A correlation in the Ising ferromagnet in a field on the triangle-centred kagome lattice

The infinite triangle-centred kagome lattice has sites A to E in each cell (x,y). The bonds are A–B, A–C(−1,0), A–E(0,−1), B–C, B–C(−1,0), B–D, B–E, B–E(0,−1), C–D, C–E, C–E(1,−1), D–E and their translates, where a bare letter means cell 0. Each site has a spin + or −, and δᵢⱼ is 1 for equal spins and 0 otherwise, while uᵢ is 1 for + and 0 for −. The Boltzmann weight has a factor (3/2)^δᵢⱼ for each bond and (5/3)^uᵢ for each site. Up to a shift of the energy's zero, that is H = −ΣJσᵢσⱼ − hΣσᵢ with βJ = 0.203 and βh = 0.255. Bound ⟨δᵢⱼ⟩ on sites C and E(1,−1), averaged over the lattice's symmetries, in any periodic Gibbs state.

Bounds are rounded outwards (lower ones down, upper ones up), and the gaps between them come from the printed numbers.

Averaging over lattice symmetries keeps a state Gibbs. In a Gibbs state any finite set of free sites has Boltzmann probabilities given its boundary (the Dobrushin–Lanford–Ruelle equations), but the boundary's distribution is unknown. So any quantity's average lies between its least and greatest conditional mean, and terms that average to zero by symmetry may be added to it first. The tables give these conditional means, with one boundary state for each distinct row of means, and in each ⟨X⟩ is the wanted average.

Let site 0 = B be free, with the boundary 1 = A, 2 = C, 3 = C(−1,0), 4 = D, 5 = E, 6 = E(0,−1). Take X = (δ₀₂ + δ₀₃ + δ₀₅ + δ₀₆)/4, Y = u₀, V = (u₂ + u₃ + u₅ + u₆)/4 and W = (δ₂₅ + δ₃₆)/2. By symmetry ⟨Y⟩ = ⟨V⟩ and ⟨X⟩ = ⟨W⟩.
boundary | odds +:− | X | Y | V | W | X + (1/6)(Y − V) | X + (1/2)(Y − V) + (1/2)(X − W)
++++++ | 1215:64 | 1215/1279 | 1215/1279 | 1 | 1 | 0.942 | 1151/1279
+++++− | 135:16 | 421/604 | 135/151 | 3/4 | 1/2 | 0.721 | 0.868
++++−− | 15:4 | 1/2 | 15/19 | 1/2 | 0 | 0.548 | 0.895
+++−++ | 135:16 | 135/151 | 135/151 | 1 | 1 | 0.876 | 0.788
+++−+− | 15:4 | 49/76 | 15/19 | 3/4 | 1/2 | 0.651 | 0.737
+++−−− | 5:3 | 1/2 | 5/8 | 1/2 | 0 | 0.521 | 0.813
++−++− | 15:4 | 1/2 | 15/19 | 1/2 | 1 | 0.548 | 0.395
++−+−− | 5:3 | 7/16 | 5/8 | 1/4 | 1/2 | 0.500 | 0.594
++−−+− | 5:3 | 1/2 | 5/8 | 1/2 | 1 | 0.521 | 0.313
++−−−− | 20:27 | 101/188 | 20/47 | 1/4 | 1/2 | 0.566 | 0.644
+−−+−− | 20:27 | 27/47 | 20/47 | 0 | 1 | 0.645 | 0.574
+−−−−− | 80:243 | 243/323 | 80/323 | 0 | 1 | 0.794 | 0.752
−++−++ | 15:4 | 15/19 | 15/19 | 1 | 1 | 0.754 | 0.579
−++−+− | 5:3 | 9/16 | 5/8 | 3/4 | 1/2 | 0.542 | 0.531
−++−−− | 20:27 | 1/2 | 20/47 | 1/2 | 0 | 275/564 | 0.713
−+−−+− | 20:27 | 1/2 | 20/47 | 1/2 | 1 | 275/564 | 0.213
−+−−−− | 80:243 | 0.626 | 80/323 | 1/4 | 1/2 | 0.626 | 0.688
−−−−−− | 320:2187 | 0.8724 | 0.1276 | 0 | 1 | 0.894 | 0.872
X + (1/6)(Y − V) is least at −++−−− and −+−−+−, so ⟨X⟩ ≥ 275/564. X + (1/2)(Y − V) + (1/2)(X − W) is greatest at ++++++, so ⟨X⟩ ≤ 1151/1279.

Let sites 0 = A and 1 = B be free, with the boundary 2 = C(−1,0), 3 = E(0,−1), 4 = C, 5 = D, 6 = E. Take X = (δ₁₂ + δ₁₃)/2, Y = u₁, V = (u₂ + u₃ + u₄ + u₆)/4 and W = (u₂ + u₃)/2. By symmetry ⟨Y⟩ = ⟨V⟩ and ⟨Y⟩ = ⟨W⟩.
boundary | odds ++:+−:−+:−− | X | Y | V | W | X + 2(Y − V) + (3/7)(Y − W) | X + (1/3)(Y − V) + (1/7)(Y − W)
+++++ | 6075:320:1080:128 | 0.94108 | 0.94108 | 1 | 1 | 0.798 | 0.91302
++++− | 675:80:120:32 | 795/907 | 795/907 | 3/4 | 1 | 1.077 | 0.901
+++−+ | 675:80:120:32 | 795/907 | 795/907 | 1 | 1 | 0.577 | 0.818
+++−− | 225:60:40:24 | 265/349 | 265/349 | 3/4 | 1 | 0.675 | 0.728
++−+− | 225:60:40:24 | 265/349 | 265/349 | 1/2 | 1 | 1.175 | 0.811
++−−− | 225:135:40:54 | 265/454 | 265/454 | 1/2 | 1 | 0.573 | 0.552
+−+++ | 675:80:270:72 | 1/2 | 0.8614 | 3/4 | 1/2 | 0.878 | 0.589
+−++− | 75:20:30:18 | 1/2 | 105/143 | 1/2 | 1/2 | 1.069 | 0.612
+−+−+ | 75:20:30:18 | 1/2 | 105/143 | 3/4 | 1/2 | 1139/2002 | 0.528
+−+−− | 50:30:20:27 | 1/2 | 70/127 | 1/2 | 1/2 | 0.624 | 0.524
+−−+− | 50:30:20:27 | 1/2 | 70/127 | 1/4 | 1/2 | 1.124 | 0.608
+−−−− | 200:270:80:243 | 1/2 | 280/793 | 1/4 | 1/2 | 0.643 | 0.513
−−+++ | 150:40:135:81 | 121/406 | 285/406 | 1/2 | 0 | 1.003 | 0.466
−−++− | 200:120:180:243 | 363/743 | 380/743 | 1/4 | 0 | 1.231 | 0.649
−−+−+ | 200:120:180:243 | 363/743 | 380/743 | 1/2 | 0 | 0.731 | 0.565
−−+−− | 800:1080:720:2187 | 0.682 | 0.318 | 1/4 | 0 | 0.954 | 0.750
−−−+− | 800:1080:720:2187 | 0.6825 | 0.3175 | 0 | 0 | 1.454 | 0.834
−−−−− | 3200:9720:2880:19683 | 0.8287 | 0.1713 | 0 | 0 | 1.245 | 0.910
X + 2(Y − V) + (3/7)(Y − W) is least at +−+−+, so ⟨X⟩ ≥ 1139/2002. X + (1/3)(Y − V) + (1/7)(Y − W) is greatest at +++++, so ⟨X⟩ ≤ 0.9131.

Let sites 0 = A, 1 = B and 2 = D be free, with the boundary 3 = C(−1,0), 4 = E(0,−1), 5 = C, 6 = E. Take X = (δ₁₃ + δ₁₄ + δ₁₅ + δ₁₆)/4, Y = u₁, V = (u₃ + u₄ + u₅ + u₆)/4 and W = (δ₃₄ + δ₅₆)/2. By symmetry ⟨Y⟩ = ⟨V⟩ and ⟨X⟩ = ⟨W⟩.
boundary | X | Y | V | W | X + (51/28)(Y − V) − (1/90)(X − W) | X + (16/21)(Y − V) + (10/23)(X − W)
++++ | 0.93073 | 0.93073 | 1 | 1 | 0.8053 | 0.8478
+++− | 0.670 | 795/947 | 3/4 | 1/2 | 0.831 | 0.812
++−− | 1/2 | 0.6646 | 1/2 | 1 | 0.8054 | 0.408
+−+− | 1/2 | 0.6706 | 1/2 | 0 | 0.8052 | 0.847
+−−− | 0.5323 | 280/643 | 1/4 | 1/2 | 0.870 | 0.688
−−−− | 0.773857 | 0.226143 | 0 | 1 | 1.188 | 0.847833
X + (51/28)(Y − V) − (1/90)(X − W) is least at +−+−, so ⟨X⟩ ≥ 0.8052. X + (16/21)(Y − V) + (10/23)(X − W) is greatest at −−−−, so ⟨X⟩ ≤ 0.8479.

Using every such identity gives a linear program for the boundary states' probabilities. Each row below adds one set of free sites, which replaces any that it contains. Gaps are relative to |⟨δᵢⱼ⟩ − 1/2|, the distance from random states, which is 0.315 at the last row's midpoint.
region added | unknowns | ⟨δᵢⱼ⟩ ≥ | ⟨δᵢⱼ⟩ ≤ | gap | time
each single site | 28 | 0.803 | 0.848 | 14% | 0.01 s
A, B | 20 | 0.805 | 0.848 | 14% | <0.01 s
C(−1,0), B | 164 | 0.8127 | 0.8226 | 3.1% | 0.03 s
A, B, D | 151 | 0.8127 | 0.8226 | 3.1% | 0.02 s
C(−1,0), A, B | 79 | 0.8127 | 0.8226 | 3.1% | 0.02 s
A, B, C, A(1,0) | 119 | 0.8130 | 0.8226 | 3.0% | 0.04 s
A, B, C, D, A(1,0) | 20 | 0.8130 | 0.8226 | 3.0% | 0.01 s
A, B, C, E, A(1,0), A(0,1) | 52 | 0.8139 | 0.8226 | 2.8% | 0.04 s
A, B, C, D, E, A(1,0), A(0,1) | 16 | 0.8139 | 0.8226 | 2.8% | 0.02 s
A, B, C, D, E, A(1,0), A(0,1), B(0,1) | 256 | 0.8141 | 0.8153 | 0.38% | 1 s

In row 9, the range is [0.6052, 0.8608] from one region and its own symmetries alone, [0.8137, 0.8227] with identities between single sites and [0.8139, 0.8226] with those between pairs. With the weight (3/2)^(δᵢⱼ) changed to w^(δᵢⱼ), row 9 gives [0.5947, 0.6004] at w = 8/7, [0.6538, 0.6663] at w = 5/4, [0.9625, 0.9662] at w = 2 and [0.7700, 0.9976] at w = 3.